Partition function of an Ising spin glass on the Frucht graph

Spins σ = ±1 on sites a to l have H = −ΣJσσ′ over 18 bonds.
J = 1: ag, ah, bc, bh, ci, de, dj, ef, ej, fk, ij, il
J = −1: ab, cd, fg, gk, hl, kl
Bound ln Z at kT = 2.

Bounds are rounded outwards (lower ones down, upper ones up), and the gaps between them come from the printed numbers.

As a trial state, keep only the tree ab, bc, cd, de, dj, ef, fk, gk, hl, il, kl. Correlations multiply along it, with t = tanh(1/2) = 0.4621, so the other bonds' J⟨σσ⟩ are: ag via bcdefk, −t⁷; ah via bcdefkl, t⁸; bh via cdefkl, −t⁷; ci via defkl, t⁶; ej via d, t²; fg via k, t²; ij via lkfed, −t⁶. Gibbs–Bogoliubov adds (2t² − 2t⁷ + t⁸)/T to 12 ln 2 + 11 ln cosh(1/2), so ln Z ≥ 9.849. Retuning the tree's correlations gives 9.953, with gk moving most, to −0.68.

If a random tree contains each bond with probability ρ, then H is the mean of tree models with couplings J/ρ, and convexity bounds ln Z from above. With the two trees
ag, ah, bc, cd, de, dj, fg, gk, hl, ij, il
ab, bc, bh, ci, de, ef, ej, fk, gk, hl, kl
equally likely, ln Z ≤ 12 ln 2 + 7 ln cosh(1) + 4 ln cosh(1/2) ≤ 11.835. Over all 6,235 spanning trees, ρ is the effective resistance: it runs from about 0.54 on dj to about 0.73 on ef. The unrounded values give 11.668.

Any n sites can hold Σρ ≤ n − 1, and within that limit the best ρ evens out |J|/ρ. The densest part is the whole graph, with Σ|J| = 18 for eleven tree bonds. So ln Z ≤ 12 ln 2 + 11 ln cosh(9/11) ≤ 11.650, whatever the signs.

Splitting Z by the relative signs of some spins merges them into one, which feels the sum of their fields. Each line bounds one branch's ln Z with its own best ρ, after any constant ΣJσσ′/T among the merged spins.
a = b: field c + g + 2h; −1/2 + 11 ln 2 + ln cosh(1) + 9 ln cosh(5/6) ≤ 10.378
a = −b: field −c + g; 1/2 + 11 ln 2 + 9 ln cosh(7/9) + ln cosh(1/2) ≤ 10.730
a = b = d: field e + g + 2h + j; −1/2 + 10 ln 2 + ln cosh(1) + 7 ln cosh(6/7) + ln cosh(1/2) ≤ 9.293
a = b = −d: field 2c − e + g + 2h − j; −1/2 + 10 ln 2 + 2 ln cosh(1) + 7 ln cosh(13/14) ≤ 9.963
a = −b = d: field −2c + e + g + j; 1/2 + 10 ln 2 + ln cosh(1) + 7 ln cosh(6/7) + ln cosh(1/2) ≤ 10.293
a = −b = −d: field −e + g − j; 1/2 + 10 ln 2 + 5 ln cosh(4/5) + 2 ln cosh(3/4) + 2 ln cosh(1/2) ≤ 9.643
a = b = d = f: field 2e + 2h + j + k; −1/2 + 9 ln 2 + 3 ln cosh(1) + 3 ln cosh(5/6) + 2 ln cosh(1/2) ≤ 8.2195
a = b = d = −f: field 2g + 2h + j − k; −1/2 + 9 ln 2 + 4 ln cosh(1) + 2 ln cosh(3/4) + 2 ln cosh(1/2) ≤ 8.2303
a = b = −d = f: field 2c + 2h − j + k; −1/2 + 9 ln 2 + 2 ln cosh(1) + 4 ln cosh(7/8) + 2 ln cosh(1/2) ≤ 8.2145
a = b = −d = −f: field 2c − 2e + 2g + 2h − j − k; −1/2 + 9 ln 2 + 8 ln cosh(17/16) ≤ 9.5958
a = −b = d = f: field −2c + 2e + j + k; 1/2 + 9 ln 2 + 4 ln cosh(1) + 2 ln cosh(3/4) + 2 ln cosh(1/2) ≤ 9.2303
a = −b = d = −f: field −2c + 2g + j − k; 1/2 + 9 ln 2 + 3 ln cosh(1) + 3 ln cosh(5/6) + 2 ln cosh(1/2) ≤ 9.2195
a = −b = −d = f: field −j + k; 1/2 + 9 ln 2 + 4 ln cosh(5/8) + 4 ln cosh(1/2) ≤ 7.9540
a = −b = −d = −f: field −2e + 2g − j − k; 1/2 + 9 ln 2 + 4 ln cosh(1) + 2 ln cosh(3/4) + 2 ln cosh(1/2) ≤ 9.2303
The table sums Z over these branches and those of further splits, giving each its own retuned tree for the lower bound. The spins are picked greedily for the upper bound, in an untimed search. Gaps are relative to ln Z − 12 ln 2, which by enumeration is 2.141.
spins merged | ln Z ≥ | ln Z ≤ | gap | time
ab | 10.056 | 11.263 | 56% | 0.1 s
abd | 10.145 | 11.252 | 52% | 0.2 s
abdf | 10.289 | 10.989 | 33% | 0.3 s
abdfi | 10.392 | 10.827 | 20% | 0.5 s
abdfil | 10.452 | 10.491 | 1.8% | 0.4 s
abdfilg | 10.456 | 10.475 | 0.89% | 0.5 s
abdfilge | 10.459 | 10.460 | 0.047% | 0.2 s

Of three rings of 3 bonds, abh is frustrated; of one ring of 4 bonds, that one is frustrated. Enumeration gives the levels −12 (×14), −10 (×64), −8 (×142), −6 (×270), … and ln Z = 10.459. Bethe's choice ρ = 1 gives 10.480, which the bounds already show to be too high. At other temperatures, without branching, ln Z is bounded as follows.
T | tree ≥ | exact | reweighted ≤
8 | 8.40 | 8.46 | 8.55
4 | 8.69 | 8.88 | 9.22
1 | 14.38 | 15.26 | 19.11
1/2 | 25.54 | 26.72 | 36.71